One electron on the bare nuclei of CF₃NO₂ (SMILES O=[N+]([O-])C(F)(F)F)

The 7 nuclei of CF₃NO₂ are fixed by this idealized Z-matrix, in bohr and degrees:
O1
N2 O1 2.35
O3 N2 2.35 O1 124
C4 N2 2.85 O1 118 O3 180
F5 C4 2.55 N2 109 O1 −150
F6 C4 2.55 N2 108 O1 90
F7 C4 2.55 N2 109 O1 −30
One nonrelativistic electron in ℝ³ has H = −½Δ − Σ Zᵢ/rᵢ in atomic units. We enclose the deepest levels of this ion, CF₃NO₂⁵⁵⁺.

Bounds are rounded outwards (lower ones down, upper ones up). Percentages come from the printed numbers.

Near a nucleus Z, the other 6 attract by Φ + U₁ + U₂ + …, where the multipole Uₗ has the angular mean square (Mₗrˡ)²/(2l+1), so M₁ is the field. Its 1s level should be near e = −Z²/2 − Φ. Distances are shown rounded, but all sums use them unrounded.
O1 and O3: Φ = 7/2.35 + 8/4.15 + 6/4.46 + 9/6.45 + 9/5.72 + 9/4.93 ≈ 11.044, so e ≈ −43.044. The fields at O1, 1.3 from N2, 0.46 from O3, 0.37 from F7, 0.30 from C4 and 2 more, combine to M₁ = 2.54; M₂ = 0.684 and M₃ = 0.239.
N2: Φ = 2×8/2.35 + 6/2.85 + 2×9/4.40 + 9/4.37 ≈ 15.063, so e ≈ −39.563. The fields, 1.4 from O1, 1.4 from O3, 0.74 from C4, 0.47 from F6 and 2 more, combine to M₁ = 0.548; M₂ = 0.861 and M₃ = 0.504.
C4: Φ = 2×8/4.46 + 7/2.85 + 3×9/2.55 ≈ 16.628, so e ≈ −34.628. The fields, 1.4 from F5, 1.4 from F6, 1.4 from F7, 0.86 from N2 and 2 more, combine to M₁ = 0.244; M₂ = 0.143 and M₃ = 0.571.
F5 and F7: Φ = 8/6.45 + 7/4.40 + 8/4.93 + 6/2.55 + 9/4.19 + 9/4.18 ≈ 11.109, so e ≈ −51.609. The fields at F5, 0.92 from C4, 0.52 from F7, 0.51 from F6, 0.36 from N2 and 2 more, combine to M₁ = 2.38; M₂ = 0.529 and M₃ = 0.148.
F6: Φ = 2×8/5.72 + 7/4.37 + 6/2.55 + 2×9/4.19 ≈ 11.051, so e ≈ −51.551. The fields, 0.92 from C4, 0.51 from F5, 0.51 from F7, 0.37 from N2 and 2 more, combine to M₁ = 2.39; M₂ = 0.537 and M₃ = 0.148.

Cutting space into disjoint balls and their exterior, with Neumann conditions, lowers every level. For a nucleus alone in a ball of radius d, the slopes of hydrogen's regular s and p solutions at Zd give floors, in units of Z²: F (d = 1) has its first two levels above −0.501×81 and −0.149×81; O (d = 0.7) has its first two levels above −0.503×64 and −0.181×64; N (d = 0.8) has its first two levels above −0.503×49 and −0.181×49; C (d = 0.7) has its first two levels above −0.522×36 and −0.203×36. In C4's ball the others attract by at most Σ Z/(distance − 0.7) ≈ 2×8/3.76 + 7/2.15 + 3×9/1.85, which rounds up to 22.2. The exterior's potential is harmonic, so it is lowest on some ball's surface. For each ball, here are that attraction, the floors under its first two levels, and the floor under the potential on its surface.
ball | others | first | second | surface
O1, O3 | 13.7 | −45.9 | −25.3 | −25.2
N2 | 20.8 | −45.5 | −29.7 | −29.6
C4 | 22.2 | −41.0 | −29.6 | −30.8
F5, F7 | 15.1 | −55.7 | −27.2 | −24.1
F6 | 15.0 | −55.6 | −27.1 | −24.0
So at most 7 levels lie under ρ = −30.8, set by C4's surface, and the ground energy is at least −55.7, against −1568 for the united atom.

With that count, Temple's lower bound lies about σ²/(−30.8 − e) under the energy of a trial function with variance σ². A plain 1s has σ² ≈ M₁²/Z² + 9M₂²/2Z⁴ + 45M₃²/Z⁶. The factor 1 + Σ Uₗ(1/(lZ²) + r/((l+1)Z)), over l ≤ L, cancels those multipoles and gains about 9M₁²/4Z⁴ + 15M₂²/2Z⁶ + 525M₃²/8Z⁸.
O1 and O3: σ² ≈ 2.54²/64 + 0.684²/910 + 0.239²/5825 ≈ 0.10, and with every remainder bounded it is at most 0.11, costing 0.11/12.2 = 0.0090. Polarizing gains 0.0035 + 1.3×10⁻⁵ + 2.2×10⁻⁷, and leaves σ² ≤ 0.00090, 0.00012, 9.8×10⁻⁵ for L = 1, 2, 3.
N2: σ² ≈ 0.548²/49 + 0.861²/534 + 0.504²/2614 ≈ 0.0076, and with every remainder bounded it is at most 0.0078, costing 0.0078/8.76 = 0.00089. Polarizing gains 0.00028 + 4.7×10⁻⁵ + 2.9×10⁻⁶, and leaves σ² ≤ 0.0016, 0.00011, 6.7×10⁻⁶ for L = 1, 2, 3.
C4: σ² ≈ 0.244²/36 + 0.143²/288 + 0.571²/1037 ≈ 0.0020, and with every remainder bounded it is at most 0.0022, costing 0.0022/3.83 = 0.00057. Polarizing gains 0.00010 + 3.3×10⁻⁶ + 1.3×10⁻⁵, and leaves σ² ≤ 0.00045, 0.00038, 2.6×10⁻⁵ for L = 1, 2, 3.
F5 and F7: σ² ≈ 2.38²/81 + 0.529²/1458 + 0.148²/11810 ≈ 0.070, and with every remainder bounded it is at most 0.071, costing 0.071/20.8 = 0.0034. Polarizing gains 0.0019 + 3.9×10⁻⁶ + 3.3×10⁻⁸, and leaves σ² ≤ 0.00032, 3.2×10⁻⁵, 2.9×10⁻⁵ for L = 1, 2, 3.
F6: σ² ≈ 2.39²/81 + 0.537²/1458 + 0.148²/11810 ≈ 0.071, and with every remainder bounded it is at most 0.071, costing 0.071/20.8 = 0.0034. Polarizing gains 0.0020 + 4.1×10⁻⁶ + 3.3×10⁻⁸, and leaves σ² ≤ 0.00033, 3.2×10⁻⁵, 2.9×10⁻⁵ for L = 1, 2, 3.

Lehmann's method treats the 7 functions together: if (H−λ)(H−ρ) is negative on the span of m of them, m levels lie between λ and ρ. Terms between sites are bounded by Cauchy–Schwarz. This and Ritz's upper bounds take 0.8 s of interval arithmetic. The table has each level's enclosure without polarization, its widths before rounding as L grows, and the best enclosure.
level | near | L=0 | widths at L=1, 2, 3 | best | width/Φ
1 | F5/F7 | [−51.6123, −51.6088] | 2×10⁻⁵, 1×10⁻⁶, 1×10⁻⁶ | [−51.610852, −51.610850] | 2×10⁻⁵%
2 | F5/F7 | [−51.6123, −51.6088] | 2×10⁻⁵, 1×10⁻⁶, 1×10⁻⁶ | [−51.610852, −51.610850] | 2×10⁻⁵%
3 | F6 | [−51.5543, −51.5508] | 2×10⁻⁵, 1×10⁻⁶, 1×10⁻⁶ | [−51.552779, −51.552777] | 2×10⁻⁵%
4 | O1/O3 | [−43.0521, −43.0437] | 7×10⁻⁵, 8×10⁻⁶, 7×10⁻⁶ | [−43.047357, −43.047349] | 7×10⁻⁵%
5 | O1/O3 | [−43.0521, −43.0437] | 7×10⁻⁵, 8×10⁻⁶, 7×10⁻⁶ | [−43.047357, −43.047349] | 7×10⁻⁵%
6 | N2 | [−39.56431, −39.56342] | 0.0002, 1×10⁻⁵, 8×10⁻⁷ | [−39.5637558, −39.5637549] | 6×10⁻⁶%
7 | C4 | [−34.62861, −34.62804] | 0.0001, 0.0001, 7×10⁻⁶ | [−34.628167, −34.628159] | 5×10⁻⁵%

O1 and O3, 4.15 apart, have an element of H − e of at most 4×10⁻⁸ between their functions. Levels 4 and 5 aren't resolved, and differ by at most 8.0×10⁻⁶. The F levels spread over at least 0.0580, from F5/F7 up to F6. To more digits F6's e is in [−51.5508099, −51.5508098], so level 3 lies between 0.00196 and 0.00197 below it. The balls' −55.7 was 7.9% too low.